Exact dimer ground states of a spin-1 chain with one dimer per cell

Each cell n ∈ ℤ has spins aₙ and bₙ of length 1 (ħ = 1), in that order. With Tₙ = aₙ + bₙ,

H = D + λV, D = Σₙ 0.5 Tₙ², V = Σₙ [bₙ·Tₙ₊₂ − aₙ₊₁·Tₙ].

Singlets on these dimers have energy 0. Bracket the range −λ₋ ≤ λ ≤ λ₊ in which no state is lower.

Bounds are rounded outwards (lower ones down, upper ones up), but values after ≈ are rounded to the nearest. Percentages come from the printed bounds.

If C is a spin, or a sum of spins, outside a dimer of total spin T, and has length at most ℓ, then −r T²/2 ≤ C·T ≤ ℓ T²/2, with r = 1 for ℓ = ½ and ℓ + 1 otherwise, the triplet being the worst case. H ≥ 0 as long as each dimer's term in D pays for its terms in λV.

For λ > 0, the terms of V, grouped by dimer, obey bₙ₋₂·Tₙ − aₙ₊₁·Tₙ ≥ −(2 + 1) Tₙ²/2, so λ₊ ≥ 1/3. H is also the sum of the translates of

0.15 T₁² + 0.05 T₂² + 0.3 T₃² + λ[b₁·T₃ − 0.6 a₂·T₁ − 0.4 a₃·T₂],

which on a₁…b₃ first turns negative at |λ| = 0.5288 for total spin 0, 0.4104 for 1, 0.4193 for 2 and 0.4421 for 3 (and no sooner for any other), so λ₊ ≥ 0.41.

Any state with ⟨λV⟩ < 0 wins once |λ| > ⟨D⟩/|⟨V⟩|. Trial states that gained little or nothing are left out. As a product state that repeats every cell, couple b₁ with a₃ to a singlet, so that ⟨b₁·a₃⟩ = −2. Per cell this has ⟨D⟩ = 2 and ⟨V⟩ = −2, so λ₊ ≤ 1. The best state of a finite run, with singlets elsewhere, gives λ₊ ≤ 0.8566 on a₁…b₃ (total spin 1) and 0.6739 on a₁…b₄ (1). Matrix-product states of bond dimension χ give λ₊ ≤ 1.3400/2.0310 ≤ 0.6598 (χ = 4), 0.8571/1.4566 ≤ 0.5885 (χ = 8), 0.6140/1.0952 ≤ 0.5607 (χ = 16) and 0.6263/1.1344 ≤ 0.5521 (χ = 32). The shares printed above for a₁…b₃ are rounded, so its optimized bound below is higher. Sharing each term among its copies in a cluster, equally or optimally, gives these lower bounds on λ₊:

best cluster tried of each length | equal shares | optimized | short of 0.5521 by | time
b₁…b₃ | 0.2499 | 0.358 | 35% | 0.05 s
a₁…b₃ | 0.318 | 0.411 | 26% | 0.1 s
b₁…b₄ | 0.284 | 0.417 | 24% | 0.3 s
a₁…b₄ | 0.388 | 0.438 | 21% | 4 s

So 0.438 ≤ λ₊ ≤ 0.5521. The lower bound comes from the row a₁…b₄, and the upper from the state with χ = 32, by separate certificates that are not printed.

For λ < 0, the terms of −V, grouped by dimer, obey aₙ₊₁·Tₙ − bₙ₋₂·Tₙ ≥ −(2 + 1) Tₙ²/2, so λ₋ ≥ 1/3. H is also the sum of the translates of

0.15 T₁² + 0.15 T₂² + 0.2 T₃² + λ[b₁·T₃ − 0.5 a₂·T₁ − 0.5 a₃·T₂],

which on a₁…b₃ first turns negative at |λ| = 0.4686 for total spin 0, 0.4418 for 1, 0.4936 for 2 and 0.5821 for 3 (and no sooner for any other), so λ₋ ≥ 0.441.

As a product state that repeats every two cells, couple b₁ + a₃ (spin 2) with a₂ to total spin 1, pointing up, so that, for example, ⟨b₁·a₂⟩ = −3/2, ⟨bᶻ₁⟩ = 3/4 and ⟨aᶻ₂⟩ = −1/2; point b₂ down. Per cell this has ⟨D⟩ = 81/32 and ⟨V⟩ = 115/32, so λ₋ ≤ 81/115 ≈ 0.7043. Finite runs give λ₋ ≤ 0.6487 on a₁…b₄ (total spin 1). Matrix-product states give λ₋ ≤ 0.8236/1.4219 ≤ 0.5793 (χ = 8), 0.6722/1.2217 ≤ 0.5503 (χ = 16) and 0.7001/1.2877 ≤ 0.5437 (χ = 32). The shares printed above for a₁…b₃ are rounded, so its optimized bound below is higher. Clusters give these lower bounds on λ₋:

best cluster tried of each length | equal shares | optimized | short of 0.5437 by | time
b₁…b₃ | 0.394 | 0.398 | 27% | 0.03 s
a₁…b₃ | 0.417 | 0.443 | 19% | 0.07 s
b₁…b₄ | 0.3849 | 0.460 | 15% | 0.3 s
a₁…b₄ | 0.407 | 0.476 | 12% | 4 s

So 0.476 ≤ λ₋ ≤ 0.5437. The lower bound comes from the row a₁…b₄, and the upper from the state with χ = 32, by separate certificates that are not printed.